A Schur complement for the spin-1 XXZ model on the complete bipartite graph of 3 + 3 sites

The bonds ⟨ij⟩ are 1–4, 1–5, 1–6, 2–4, 2–5, 2–6, 3–4, 3–5, 3–6. H = Σ J [SᵢˣSⱼˣ + SᵢʸSⱼʸ + Δ SᵢᶻSⱼᶻ], in the sector whose total Sᶻ is N below its maximum. Enclose the lowest eigenvalue E₀ for
  (a) N = 3; J = 2; Δ = 1
  (b) N = 3; J = 2; Δ = 3
  (c) N = 3; J = 2; Δ = −2

Bounds, including intermediate ones, are rounded outwards (lower ones down, upper ones up). Percentages come from the rounded numbers as printed.

(a) Turn sites 1, 2 and 3 by π about z, which reverses the sign of the transverse terms (Marshall). Label each site by its number m of steps down from Sᶻ = 1, and write each coefficient as ψ times the root of the product of the binomial coefficients C(2, m). No off-diagonal element is positive, so by Perron–Frobenius some ground state is nonnegative and has every symmetry. Up to the site permutations (1 4 2 5 3 6) and (1 2), the amplitudes (with their weights) are ψ₁ on 210000 (24), ψ₂ on 200100 (36), ψ₃ on 111000 (16), ψ₄ on 110100 (144). The weight w counts the configurations that share an amplitude, times that product. H is symmetric for the squared norm Σ wψ², and ⟨H⟩ = Σ wψ(Hψ)/Σ wψ². On the amplitudes, H acts as
  (Hψ)₁ = −6ψ₂ − 12ψ₄
  (Hψ)₂ = −4ψ₁ + 2ψ₂ − 8ψ₄
  (Hψ)₃ = −18ψ₄
  (Hψ)₄ = −2ψ₁ − 2ψ₂ − 2ψ₃ − 4ψ₄

Single out ψ₄, which has the lowest diagonal entry. Call its index a, and write Hₐₖ for the coefficient of ψₖ in (Hψ)ₐ. The block Q of the other amplitudes has no positive off-diagonal element. So for any positive vector u, it exceeds the diagonal matrix of the ratios dₖ = (Qu)ₖ/uₖ by a sum of squares. Eliminating those amplitudes then proves H ≥ E, if E is below every dₖ and Σₖ HₐₖHₖₐ/(dₖ − E) ≤ Hₐₐ − E. With u = (1, …, 1) the ratios are −6, −2, 0, and E = −12.3 passes:
  24/(−6 + 12.3) + 16/(−2 + 12.3) + 36/(0 + 12.3) ≤ 8.2898 ≤ −4 + 12.3 = 8.3.

With u = (3, 2, 3) the ratios are −4, −4, 0, and E = −12.01 passes:
  24/(−4 + 12.01) + 16/(−4 + 12.01) + 36/(0 + 12.01) ≤ 7.9913 ≤ −4 + 12.01 = 8.01.

For an upper bound, ψ = (3, 2, 3, 2) has Hψ = (−36, −24, −36, −24) and ⟨H⟩ = (−2592 − 1728 − 1728 − 6912)/(216 + 144 + 144 + 576) = −12. Second-order perturbation theory, Hₐₐ − Σₖ HₐₖHₖₐ/(Hₖₖ − Hₐₐ), gives −4 − 6 − 8/3 − 9 ≈ −21.667, provably too low.

Hence −12.01 ≤ E₀ ≤ −12, a gap of 0.083% of the trial energy's depth below the best unsymmetrized configuration (at 0). Numerically (uncertified) E₀ ≈ −12.0000, so the lower bound has all of the slack.

(b) Now
  (Hψ)₁ = −6ψ₂ − 12ψ₄
  (Hψ)₂ = −4ψ₁ + 10ψ₂ − 8ψ₄
  (Hψ)₃ = −18ψ₄
  (Hψ)₄ = −2ψ₁ − 2ψ₂ − 2ψ₃ + 4ψ₄

Single out ψ₁. With u = (5, 12, 5) the ratios are 2, −15/2, −14/5, and E = −7.56 passes:
  24/(2 + 7.56) + 24/(−14/5 + 7.56) ≤ 7.5525 ≤ 7.56.

For an upper bound, ψ = (7, 3, 7, 3) has Hψ = (−54, −22, −54, −22) and ⟨H⟩ = (−9072 − 2376 − 6048 − 9504)/(1176 + 324 + 784 + 1296) = −1350/179 ≤ −7.5418. Ignoring the degeneracy H₁₁ = H₃₃, second-order perturbation theory gives −12/5 − 6 = −8.4, provably too low.

Hence −7.56 ≤ E₀ ≤ −7.5418, a gap of 0.24% of the trial energy's depth below the best unsymmetrized configuration (at 0). Numerically E₀ ≈ −7.5440, so the lower bound has 88% of the slack.

(c) Now
  (Hψ)₁ = −6ψ₂ − 12ψ₄
  (Hψ)₂ = −4ψ₁ − 10ψ₂ − 8ψ₄
  (Hψ)₃ = −18ψ₄
  (Hψ)₄ = −2ψ₁ − 2ψ₂ − 2ψ₃ − 16ψ₄

Single out ψ₄. With u = (1, …, 1) the ratios are −6, −14, 0, and E = −21.41 passes:
  24/(−6 + 21.41) + 16/(−14 + 21.41) + 36/(0 + 21.41) ≤ 5.3982 ≤ −16 + 21.41 = 5.41.

With u = (6, 7, 6) the ratios are −7, −94/7, 0, and E = −21.37 passes:
  24/(−7 + 21.37) + 16/(−94/7 + 21.37) + 36/(0 + 21.37) ≤ 5.3696 ≤ −16 + 21.37 = 5.37.

For an upper bound, ψ = (4, 5, 4, 5) has Hψ = (−90, −106, −90, −106) and ⟨H⟩ = (−8640 − 19080 − 5760 − 76320)/(384 + 900 + 256 + 3600) = −5490/257 ≤ −21.3618. Second-order perturbation theory gives −16 − 3/2 − 8/3 − 9/4 ≈ −22.417, provably too low.

Hence −21.37 ≤ E₀ ≤ −21.3618, a gap of 0.061% of the trial energy's depth below the best unsymmetrized configuration (at −8). Numerically E₀ ≈ −21.36932, so the upper bound has 92% of the slack.